A one-dimensional cluster A₂BC with contact forces

The real line holds two bosons A of mass 5, one particle B of mass 1 and one particle C of mass 9. H = Σpᵢ²/2mᵢ + Σgᵢⱼδ(xᵢ − xⱼ) over six pairs (ħ = 1), where g(AA) = −3, g(AB) = −2, g(AC) = 0 and g(BC) = −2. Is A₂BC stable, and where is the bottom E of its spectrum?

Decimal bounds, including those on the margin of stability, are rounded outwards (lower ones down, upper ones up). Percentages come from the printed bounds.

A pair of reduced mass μ has the cusp exp(−κ|x|), with κ = −μg: κ(AA) = 3 × 5/2 = 15/2, κ(AB) = 2 × 5/6 = 5/3, κ(AC) = 0 × 45/14 = 0 and κ(BC) = 2 × 9/10 = 9/5. So A₂ is bound at −½ × 15/2 × 3 = −45/4, AB is bound at −½ × 5/3 × 2 = −5/3 and BC is bound at −½ × 9/5 × 2 = −9/5.

Hall–Post: the internal kinetic energy is the sum of the pairs' relative ones with weights (mᵢ + mⱼ)/20, and each weight divides that pair's energy. That gives E ≥ −(45/4)/(1/2) − 2 × (5/3)/(3/10) − (9/5)/(1/2) = −3349/90 ≥ −37.2112.

Barta: E is at least the least Hψ/ψ of any positive ψ. The product ψ of the six cusps cancels every δ, and decays in each gap at the rate a = Σκ of the pairs spanning it. With vᵢ = −∂ᵢ ln ψ/mᵢ, the six orderings up to reflection have
ordering | a | v | Hψ/ψ = −Σ½mv² | probability, rounded to sum to 1
AABC | 55/6, 10/3, 9/5 | −11/6, 7/6, 23/15, 1/5 | −605/72 − 245/72 − 529/450 − 9/50 = −2369/180 | 0.4231
AACB | 55/6, 10/3, 77/15 | −11/6, 7/6, −1/5, 77/15 | −605/72 − 245/72 − 9/50 − 5929/450 = −4529/180 | 0.1484
ABAC | 55/6, 329/30, 9/5 | −11/6, −9/5, 11/6, 1/5 | −605/72 − 81/50 − 605/72 − 9/50 = −3349/180 | 0.1286
ABCA | 55/6, 329/30, 55/6 | −11/6, −9/5, 1/5, 11/6 | −605/72 − 81/50 − 9/50 − 605/72 = −3349/180 | 0.0252
ACAB | 55/6, 329/30, 77/15 | −11/6, −1/5, 7/6, 77/15 | −605/72 − 9/50 − 245/72 − 5929/450 = −4529/180 | 0.0451
BAAC | 77/15, 329/30, 9/5 | −77/15, −7/6, 11/6, 1/5 | −5929/450 − 245/72 − 605/72 − 9/50 = −4529/180 | 0.2296
The least value, in AACB, ACAB and BAAC, proves E ≥ −4529/180 ≥ −25.1612. The probabilities go as 1/Πa, and averaging with their unrounded values gives E ≤ −14879/780 ≤ −19.0756.

The v need not be a gradient. Squaring ∂ᵢ + mᵢvᵢ proves E ≥ −max Σ½mv² whenever the separation speeds of two neighbours, before and after their exchange, add up to at least −2g: 6 for AA, 4 for AB, 0 for AC and 4 for BC. The optimum rounds to this, with v reversed and negated in mirror images.
ordering | v | Σ½mv²
AABC | −2.5, 0.5, 1.44, 0.94 | 21.263
AACB | −1.8, 1.2, −0.14, 4.36 | 21.293
ABAC | −2.16, −1.23, 1.83, 0.32 | 21.2535
ABCA | −2.09, −1.67, 0.33, 1.84 | 21.26875
ACAB | −1.66, −0.22, 1.12, 4.7 | 21.2878
BAAC | −4.37, −1.3, 1.7, 0.26 | 21.30265
In BAAC, for instance, BA has 3.07 + 0.93 = 4 with ABAC, AA has 2 × 3 = 6 and AC has −1.44 + 1.44 = 0 with BACA. Hence E ≥ −21.30265.

For an upper bound, let the rate in a gap depend freely on the two groups that it separates: a = 10.2 for A–ABC, 4.6 for B–A₂C, 4.1 for C–A₂B, 5.7 for A₂–BC and 11.7 for AB–AC.
ordering | probability | v | Σ½mv² | contacts Σga
AABC | 0.2446 | −2.04, 0.9, 1.6, 41/90 | 14.64 | −30.6 − 11.4 − 8.2 = −50.2
AACB | 0.2180 | −2.04, 0.9, 11/90, 4.6 | 23.08 | −30.6 − 9.2 = −39.8
ABAC | 0.1191 | −2.04, −1.5, 1.52, 41/90 | 18.24 | −20.4 − 23.4 = −43.8
ABCA | 0.0479 | −2.04, −1.5, 1/6, 2.04 | 22.06 | −20.4 − 23.4 = −43.8
ACAB | 0.1062 | −2.04, −1/6, 1.42, 4.6 | 26.15 | −9.2
BAAC | 0.2642 | −4.6, −1.42, 1.52, 41/90 | 22.33 | −9.2 − 35.1 = −44.3
The unrounded entries give E ≤ −20.4328, and sums of 3, 8 and 24 such functions, with identical particles told apart and then symmetrized, give −20.5726, −20.6332 and −20.6573 (0.95 s).

Against E ≤ −20.6573, relative gaps are 80% for Hall–Post, 22% for Barta and 3.0% for the unrounded v, whose bound is −21.2851 (10 ms). Uncertified, the optimum's multipliers (and the trial state) give probability 0.307 (0.272) to BAAC, 0.293 (0.236) to AACB and 0.150 (0.215) to AABC, the trial state's three likeliest orderings, while ⟨δ⟩ is 7.85 (7.83) for AA, 3.24 (3.11) for AB, 1.97 (2.68) for AC and 3.03 (2.70) for BC.

The same bound on the fragments gives thresholds of at least −17.2764 for C + A₂B, −261/20 for A₂ + BC, at least −11.2501 for B + A₂C, at least −4.6211 for A + ABC and −5/3 for AB + AC. So A₂BC is stable, by at least 3.3809, or about 16% of |E|.